Closed-form bounds for a C₂₃H₁₇ radical with four hexagons in the Hubbard model

The molecule is C₂₃H₁₇, with the SMILES C=Cc1cccc2cc([CH]c3ccccc3)c3ccccc3c12. Its 23 carbons, numbered in that order, have one π orbital each, and the 26 bonds are 1–2–…–16, 17–18–…–23, 3–23, 7–23, 9–17, 11–16 and 17–22. The Hamiltonian is H = −t Σ hᵢⱼ + U Σ nᵢ↑nᵢ↓, where hᵢⱼ = Σσ (c†ᵢσ cⱼσ + h.c.) hops along a bond. Here t = 1 and U = 6, so energies are in units of t.

We bracket E₀, the lowest energy of this finite lattice model with 23 π electrons, from the bond graph and its spectrum. Working figures are rounded, while bounds come from interval arithmetic.

Bounds are rounded outwards (lower ones down, upper ones up), and working figures to the nearest. Gaps and percentages come from the printed bounds.

The graph is bipartite, with the 12 atoms 2, 4, 6, 8, 10, 12, 14, 16, 17, 19, 21 and 23 on one sublattice and 11 on the other, so by Lieb's theorem the ground state has spin 1/2. Its adjacency matrix A has one zero eigenvalue, and the others are ±x, where y = x² solves y¹¹ − 26y¹⁰ + 289y⁹ − … − 299 = 0. So x = 2.5087, 2.1572, 2.0078, 1.7237, 1.4510, 1.3181, 1.1590, 1 (twice), 0.7398 and 0.5630. Dropping the repulsion gives E₀ ≥ −2Σx ≥ −31.257.

Langer and Mattis's bound splits H − 34.5 by spin, into two copies of Tσ + 1.5Σsᵢ(nᵢσ − ½), where Tσ is one spin's hopping and sᵢ = 2nᵢ,−σ − 1 = ±1 is conserved. With s the diagonal matrix of those signs, each is at least −½tr√(A² + 2.25 − 1.5(As + sA)). Changing sign on one sublattice reverses only the last term, so by concavity it can be dropped:
E₀ ≥ 34.5 − tr√(A² + 2.25) ≈ 34.5 − 2(2.9229 + 2.6275 + 2.5062 + 2.2850 + 2.0870 + 1.9968 + 1.8956 + 2×1.8028 + 1.6725 + 1.6022) − 1.5 = −13.4026, and the certified bound is E₀ ≥ −13.403.

Counting closed walks avoids the eigenvalues. From tr A² = 52, Jensen's inequality gives E₀ ≥ 34.5 − 23√(52/23 + 2.25) ≥ −14.350. The graph has 26 bonds, 36 two-bond paths, 51 three-bond paths, seven three-armed stars and four 6-cycles, so tr A⁴ = 2×26 + 4×36 = 196 and tr A⁶ = 2×26 + 12×36 + 6×51 + 12×7 + 12×4 = 922. The Gauss rule with these moments of y = x² has nodes at the roots of 902y² − 5507y + 4764, 1.0434 and 5.0619, with weights 16.0318 and 6.9682. It can only overestimate √(y + 2.25), whose fourth derivative is negative, so E₀ ≥ −13.437, which recovers 96% of the 0.947 that Jensen lost.

For upper bounds, let the two spins fill the negative levels of −A with opposite staggered potentials ±Δ. At Δ = 2.6, with ω = √(x² + Δ²), each eigenvalue ±x contributes −x²/ω to the hopping energy and Δ/ω to the total staggered moment.

x | eigenvalues | ω | x²/ω | Δ/ω
2.5087 | 2 | 3.613 | 1.742 | 0.720
2.1572 | 2 | 3.378 | 1.378 | 0.770
2.0078 | 2 | 3.285 | 1.227 | 0.791
1.7237 | 2 | 3.119 | 0.953 | 0.834
1.4510 | 2 | 2.977 | 0.707 | 0.873
1.3181 | 2 | 2.915 | 0.596 | 0.892
1.1590 | 2 | 2.847 | 0.472 | 0.913
1.0000 | 4 | 2.786 | 0.359 | 0.933
0.7398 | 2 | 2.703 | 0.202 | 0.962
0.5630 | 2 | 2.660 | 0.119 | 0.977
0.0000 | 1 | 2.600 | 0.000 | 1.000

The hopping energy is −16.228, and the moment per atom is m = 0.8781. Each atom's double occupancy is (1 − mᵢ²)/4, and uneven moments only lower the total, so this spin-density wave's repulsion is at most 34.5(1 − m²) ≈ 7.898, and E₀ ≤ −8.330. A self-consistent unrestricted determinant reaches −8.352, with |n↑ − n↓| = 0.94 (1), 0.90 (10), 0.89 (2, 4, 5, 6, 8, 12, 13, 14, 15, 16, 18, 19, 20, 21), 0.85 (23) and 0.84 (3, 7, 9, 11, 17, 22) on the atoms in brackets.

A product of singlets puts the six-electron ground state on the hexagons {3, 4, 5, 6, 7, 23}, {11, 12, 13, 14, 15, 16} and {17, 18, 19, 20, 21, 22} (at most −2.6485 each) and the two-electron one on 1–2 and 9–10 (3 − √13 = −0.6056 each), and leaves one electron on atom 8. The other six bonds average to zero, so E₀ ≤ −9.156.

With the product of singlets, −13.403 ≤ E₀ ≤ −9.156, a gap of 46% of that state's binding energy from separate atoms. The ground state is also a trial state at any other U′, with energy E₀ + (U′ − 6)D, where D = Σ⟨nᵢ↑nᵢ↓⟩. Langer and Mattis's bound is −22.451 at U′ = 2 and −5.682 at U′ = 17.5, so (−5.682 + 9.156)/11.5 ≤ D ≤ (−9.156 + 22.451)/4. The mean double occupancy D/23 therefore lies between 0.013 and 0.145.